Consistent marginals for the spin-3/2 XXZ chain with single-ion anisotropy and a field along z

Each site n ∈ ℤ has a spin Sₙ of length 3/2 (ħ = 1), and

H = Σₙ [SˣₙSˣₙ₊₁ + SʸₙSʸₙ₊₁ + 0.5 [SᶻₙSᶻₙ₊₁ + (Sᶻₙ)²] − 2.25 Sᶻₙ].

Bound the ground-state energy per site, e, by requiring a cluster's density matrix to look translation invariant.

Gaps and percentages come from the printed, rounded numbers, unless stated otherwise.

On S₁S₂S₃, sharing each term equally among its copies gives

K = (1/2) (Sˣ₁Sˣ₂ + Sʸ₁Sʸ₂ + Sˣ₂Sˣ₃ + Sʸ₂Sʸ₃) + (1/4) (Sᶻ₁Sᶻ₂ + Sᶻ₂Sᶻ₃) + (1/6) [(Sᶻ₁)² + (Sᶻ₂)² + (Sᶻ₃)²] − (3/4) (Sᶻ₁ + Sᶻ₂ + Sᶻ₃),

whose translates add up to H. The lowest sectors of K begin at −2.777 for total Sᶻ = ½ (12 states), −3.1434 for 3/2 (10) and −3.020 for 5/2 (6). So e ≥ −3.144 (bounds are verified and rounded outwards). Averaged over translations, the true state has the same reduced density matrix (marginal) on S₁S₂ and S₂S₃, and minimizing ⟨K⟩ under that condition raises the bound to −3.005. To see what matters, each row below requires one more operator to have the same mean on all its copies in the cluster. Each was picked for its gain and simplicity, from up to 13 tried at that step.

operator | copies' means in the previous optimal density matrix | e ≥ | part of the full gain so far
Sᶻₙ | 0.71, 0.09, 0.71 | −3.044 | 72%
(Sᶻₙ)² | 0.70, 0.88, 0.70 | −3.005 | 100%

The multipliers of these conditions add terms that cancel between translates. Rounded, they give the certificate

K′ = 0.5 (Sˣ₁Sˣ₂ + Sʸ₁Sʸ₂) + 0.5 (Sˣ₂Sˣ₃ + Sʸ₂Sʸ₃) + 0.25 Sᶻ₁Sᶻ₂ + 0.25 Sᶻ₂Sᶻ₃ + 0.5 (Sᶻ₂)² − 0.4 Sᶻ₁ − 1.45 Sᶻ₂ − 0.4 Sᶻ₃.

The lowest sectors of K′ begin at −2.882 for total Sᶻ = ½, −3.011 for 3/2 and −2.883 for 5/2. So e ≥ −3.011. The last row's −3.005 uses the multipliers before rounding, in a separate certificate.

On S₁…S₄, equal shares give −3.032, and equal marginals on S₁S₂S₃ and S₂S₃S₄ give −2.922.

operator | copies' means in the previous optimal density matrix | e ≥ | part of the full gain so far | lost if only this row is dropped (from unrounded values)
Sᶻₙ | 0.71, 0.29, 0.29, 0.71 | −2.970 | 56% | 62%
(Sᶻₙ)²(Sᶻₙ₊₁)² | 0.45, 0.63, 0.45 | −2.944 | 80% | 9%
(Sₙ·Sₙ₊₁)² | 6.94, 6.31, 6.94 | −2.927 | 95% | 17%
(Sᶻₙ)² | 0.759, 0.809, 0.809, 0.759 | −2.923 | 99% | 4%

Rounded, the multipliers of these conditions give

K″ = 0.34 (Sˣ₁Sˣ₂ + Sʸ₁Sʸ₂) + 0.32 (Sˣ₂Sˣ₃ + Sʸ₂Sʸ₃) + 0.34 (Sˣ₃Sˣ₄ + Sʸ₃Sʸ₄) + 0.16 Sᶻ₁Sᶻ₂ + 0.18 Sᶻ₂Sᶻ₃ + 0.16 Sᶻ₃Sᶻ₄ + 0.04 (Sᶻ₁)² + 0.21 (Sᶻ₂)² + 0.21 (Sᶻ₃)² + 0.04 (Sᶻ₄)² − 0.2 Sᶻ₁ − 0.925 Sᶻ₂ − 0.925 Sᶻ₃ − 0.2 Sᶻ₄ − 0.1 (Sᶻ₁)²(Sᶻ₂)² + 0.2 (Sᶻ₂)²(Sᶻ₃)² − 0.1 (Sᶻ₃)²(Sᶻ₄)² + 0.02 (S₁·S₂)² − 0.04 (S₂·S₃)² + 0.02 (S₃·S₄)².

The lowest sectors of K″ begin at −2.873 for total Sᶻ = 1, −2.9271 for 2 and −2.886 for 3. So e ≥ −2.928. The last row's −2.923 uses the multipliers before rounding, and the full −2.922 uses all the conditions, in separate certificates.

Matrix-product states of bond dimension χ give e ≤ −2.798 (χ = 2), −2.823 (χ = 4), −2.827 (χ = 8) and −2.828 (χ = 16 to 32). The best product state found has −2.585, so the correlation energy is about 0.243. The table's three lower bounds impose no condition, equal means for the terms of H, and equal marginals. The gap from the third to −2.828 is given relative to the correlation energy.

cluster | states | no condition | terms of H | marginals | gap | time
S₁S₂ | 16 | −3.325 | −3.325 | −3.325 | 205% | 0.4 s
S₁S₂S₃ | 64 | −3.144 | −3.005 | −3.005 | 73% | 0.1 s
S₁…S₄ | 256 | −3.032 | −2.922 | −2.922 | 39% | 0.3 s

Hence −2.922 ≤ e ≤ −2.828. The lower bound comes from the marginals on S₁…S₄, by a separate certificate that is not printed. On S₁…S₄, operators outside H add nothing to the digits of −2.922.

uncertified mean | optimum on 3 spins | on 4 | trial state
SˣₙSˣₙ₊₁ + SʸₙSʸₙ₊₁ | −2.263 | −2.195 | −2.057
SᶻₙSᶻₙ₊₁ | −0.018 | 0.002 | 0.100
(Sᶻₙ)² | 0.786 | 0.796 | 0.852
Sᶻₙ | 0.500 | 0.500 | 0.554

The optimum has entropy under 0.01 bits on S₁S₂S₃ but 1.57 on S₁S₂, a drop that no translation-invariant state can have. On S₁…S₄ the drop is 1.6 bits.

With coefficient g on O = Sᶻₙ, equal marginals within S₁…S₄ and freshly optimized trial states with χ ≤ 16 give:

g | e ≥ | e ≤ | product state | gap | ⟨O⟩ at the optimum | in the trial state
−0.5625 | −2.341 | −2.245 | −1.946 | 32% | 0.141 | 0.137
−1.125 | −2.467 | −2.361 | −2.074 | 37% | 0.250 | 0.275
−2.25 | −2.922 | −2.828 | −2.585 | 39% | 0.500 | 0.554
−3.375 | −3.686 | −3.611 | −3.439 | 44% | 0.771 | 0.839
−4.5 | −4.767 | −4.720 | −4.639 | 58% | 1.080 | 1.134